The fourth gap of the optical superlattice −2 cos 2x − 4 cos 6x + 3 cos 8x

An atom on the infinite line has H = −d²/dx² + V with V = −2 cos 2x − 4 cos 6x + 3 cos 8x, of period π, in recoil units. Bound the gap between bands 4 and 5.

Bounds are rounded outwards (lower ones down, upper ones up). Percentages, and bounds on the gap for this V, come from the printed numbers.

V is even, so by Floquet theory gap n lies between the levels aₙ and bₙ that grow out of cos nx and sin nx. Here they are a₄ and b₄, of period π. Subdividing the period proves V ≥ v = −5.08, against −9 from the amplitudes alone.

a₄ is the third level among 1, cos 2x, cos 4x, …, where
V × 1 = −2 cos 2x − 4 cos 6x + 3 cos 8x
V cos 2x = −1 − 3 cos 4x + 1.5 cos 6x − 2 cos 8x + 1.5 cos 10x
V cos 4x = −3 cos 2x + 1.5 cos 4x − cos 6x − 2 cos 10x + 1.5 cos 12x
Twice the mean of f(H − E)g, for f and g up to cos 4x, is the matrix

  [−2E, −2, 0]
  [−2, 4 − E, −3]
  [0, −3, 17.5 − E]

At E = 18.15 its pivots in Gaussian elimination (exact in sign) are −36.3, −14.0 and −0.00897. As three are negative, min–max gives a₄ < 18.15. On the omitted waves H − E ≥ q² + v − E, where q ≥ 6 is the wave number. So the Schur complement is at least the matrix minus Σ uuᵀ/(q² + v − E), with u each wave's column of couplings. For the lower bound take E = 17.92:

omitted | u | denominator
cos 6x | (−4, 1.5, −1) | 36 − 5.08 − 17.92 = 13
cos 8x | (3, −2, 0) | 64 − 5.08 − 17.92 = 41
cos 10x | (0, 1.5, −2) | 100 − 5.08 − 17.92 = 77
cos 12x | (0, 0, 1.5) | 144 − 5.08 − 17.92 = 121

The entries that change are
(1, 1): −35.84 − 16/13 − 9/41 ≈ −37.29028
(1, 2): −2 + 6/13 + 6/41 ≈ −1.39212
(1, 3): 0 − 4/13 ≈ −0.30769
(2, 2): −13.92 − 2.25/13 − 4/41 − 2.25/77 ≈ −14.21986
(2, 3): −3 + 1.5/13 + 3/77 ≈ −2.84565
(3, 3): −0.42 − 1/13 − 4/77 − 2.25/121 ≈ −0.56747

The pivots become −37.3, −14.2 and 0.00202. As only two are negative, a₄ ≥ 17.92.

b₄ is the second level among sin 2x, sin 4x, sin 6x, …, where
V sin 2x = sin 4x − 1.5 sin 6x − 2 sin 8x + 1.5 sin 10x
V sin 4x = sin 2x − 1.5 sin 4x − sin 6x − 2 sin 10x + 1.5 sin 12x
V sin 6x = −1.5 sin 2x − sin 4x − sin 8x − 2 sin 12x + 1.5 sin 14x
Up to sin 6x the matrix is

  [4 − E, 1, −1.5]
  [1, 14.5 − E, −1]
  [−1.5, −1, 36 − E]

At E = 14.54 its pivots are −10.5, 0.0549 and −2.11. As two are negative, b₄ < 14.54. For the lower bound take E = 14.47:

omitted | u | denominator
sin 8x | (−2, 0, −1) | 64 − 5.08 − 14.47 = 44.45
sin 10x | (1.5, −2, 0) | 100 − 5.08 − 14.47 = 80.45
sin 12x | (0, 1.5, −2) | 144 − 5.08 − 14.47 = 124.45
sin 14x | (0, 0, 1.5) | 196 − 5.08 − 14.47 = 176.45

The entries that change are
(1, 1): −10.47 − 4/44.45 − 2.25/80.45 ≈ −10.5880
(1, 2): 1 + 3/80.45 ≈ 1.0373
(1, 3): −1.5 − 2/44.45 ≈ −1.5450
(2, 2): 0.03 − 4/80.45 − 2.25/124.45 ≈ −0.0378
(2, 3): −1 + 3/124.45 ≈ −0.9759
(3, 3): 21.53 − 1/44.45 − 4/124.45 − 2.25/176.45 ≈ 21.4626

The pivots become −10.6, 0.0638 and 1.78. As only one is negative, b₄ ≥ 14.47.

So 3.38 ≤ a₄ − b₄ ≤ 3.68. With other numbers of waves in each sector:

waves | b₄ | a₄ | uncertainty/gap | time
3 | [14.475, 14.535] | [17.92, 18.15] | 8.3% | 3 ms
4 | [14.475, 14.534] | [17.961, 18.045] | 4.1% | 2 ms
5 | [14.478, 14.494] | [17.962, 18.043] | 2.8% | 2 ms
6 | [14.478674, 14.478725] | [17.966, 17.981] | 0.43% | 2 ms
7 | [14.478675, 14.478691] | [17.96741, 17.96755] | 0.0045% | 2 ms
8 | [14.4786755, 14.4786855] | [17.967417, 17.967448] | 0.0012% | 3 ms
9 | [14.47867570, 14.47867629] | [17.967417, 17.967431] | 0.00042% | 2 ms

The gap therefore lies in [3.48874071, 3.48875530]. Against a₄ ≈ 17.9674, the upper bound from three waves, 18.1415, is 0.1741 too high and the lower one, 17.9219, is 0.0455 too low. Using the smallest denominator throughout would leave it 0.5021 too low. Aronszajn's projection of V − v on the same waves leaves it 0.0259 too low.

Perturbatively, a₄ − b₄ is about twice the amplitude for scattering from wave number −4 to 4. Keeping only forward steps:
−4 → −2 → 0 → 2 → 4: (−1)×(−1)×(−1)×(−1)/(12×16×12) ≈ 0.000434
−4 → −2 → 4: (−1)×(−2)/12 ≈ 0.167
−4 → 2 → 4: (−2)×(−1)/12 ≈ 0.167
−4 → 4: 1.5
Twice their sum is about 3.67, which is 1.05 times the true value.

Changing one amplitude:

amplitude of cos 8x | a₄ − b₄
−3 | [−2.22, −2.21]
0 | [0.628, 0.629]
1.5 | [2.05, 2.06]
3 | [3.48, 3.49]
6 | [6.35, 6.36]
9 | [9.23, 9.24]

The change of sign proves that gap 4 closes for some amplitude between −3 and 0.